24 bosons on Haldane's sphere at 2l = 6 with V₀ and V₂ repulsion

N = 24 bosons share the 7 orbitals of one Landau level on a sphere, a finite shell with l = 3. That is the value 2l = (1/3) N − 2 of the Read–Rezayi ν = 3 state. With n_m the number of pairs of angular momentum 2l − m (m even), and Haldane's pseudopotentials V_m as coefficients,
H = n₀ + 0.5 n₂.
Bound the ground-state energy E.

Bounds are rounded outwards (lower ones down, upper ones up), and the certificate's constant down. Gaps come from the printed numbers.

The 4 numbers n_m ≥ 0 sum to 276. Spread evenly over the pair states they give 172.50, the mean energy of all 593,775 states. The occupations 12 0 0 0 0 0 12 of the L_z orbitals give E ≤ 140.73. An unrestricted condensate (50 ms) gives E ≤ 146.37. The best vector in 11,963 occupation states (0.4 s) gives E ≤ 138.54. Gaps to the best upper bound are given as shares of the 33.96 gained below that mean.

Minimizing ⟨H⟩ over mean n_m, under conditions that every state obeys, bounds E from below. The rank-k density multipole has the square G_k = 24 + 2 Σ R_k(m) n_m ≥ 0, where the 6j symbol in R_k(m) = 7(−1)^m{3 3 6−m; 3 3 k} makes it a polynomial in x = (6 − m)(7 − m)/24 − 1: R₁ = x, R₂ = (24 x² + x − 8)/15.
With G₁ alone, the minimum 130.00 has n₀ = 130 and n₄ = 146, where R₁ ≈ 0.750, −0.750 and G₁ = 0. Dually, with rounded multipliers, every V_m ≥ 0.4999 + 0.6667 R₁, and Σ R_k n_m ≥ −12, so E ≥ 276·0.4999 − 12·0.6667 ≥ 129.97.
With G₁, …, G₄ alone, the minimum 135.77 has n₀ ≈ 135.77, n₄ = 105.6 and n₆ ≈ 34.63, where R₄ ≈ 0.045, −0.500, 1.000 and G₁ = G₄ = 0. Dually, again with rounded multipliers, every V_m ≥ 0.5237 + 0.6286 R₁ + 0.1048 R₄, so E ≥ 276·0.5237 − 12·0.7334 ≥ 135.74.
Each row gives the bound, and the multipole that its minimum violates most, both from unrounded n_m.
conditions | E ≥ | gap | worst multipole | time
G_k, k ≤ 1 | 130.00 | 25% | G₄ = −110 | <1 ms
G_k, k ≤ 2 | 130.00 | 25% | G₄ = −110 | <1 ms
G_k, k ≤ 3 | 130.00 | 25% | G₄ = −110 | <1 ms
G_k, k ≤ 4 | 135.77 | 8.2% | all ≥ 0 | <1 ms

A rounded certificate for the full linear program subtracts
0.314 G₁ + 0.052 G₄
from H, leaving the constant −8.78400 and pair energies ≥ 0.52300. So E ≥ 276·0.52300 − 8.78400 ≥ 135.56. The best trial state's excess of 2.98 over that sits, by unrounded values, in G₄ (73%), n₂ (21%) and n₀ (5%), with the other 1% in smaller terms. The unrounded certificate, which isn't printed, proves the stronger 135.77.

In all, 135.77 ≤ E ≤ 138.54, with the lower bound from the unrounded certificate.

The mean n_m at each optimum, and the structure factor from all the unrounded n_m (uncertified):
m | x | spread evenly | linear program | best trial
0 | 0.75 | 128.14 | 135.77 | 128.58
2 | −0.17 | 88.71 | 0 | 19.93
4 | −0.75 | 49.29 | 105.60 | 89.54
6 | −1.00 | 9.86 | 34.63 | 37.95
G_k/24 for k = 1, …, 6, linear program: 0, 11.39, 1.47, 0, 1.87, 7.56.
Best trial: 0.00, 10.16, 1.14, 1.73, 1.46, 7.35.

With the same H and other fluxes:
2l | E ≥ | E ≤
4 | 173.48 | 173.49
5 | 148.42 | 150.29
6 | 135.77 | 138.54
7 | 120.58 | 121.53
The cusp E(5) + E(7) − 2E(6) lies between −8.08 and 0.28, which leaves its sign open.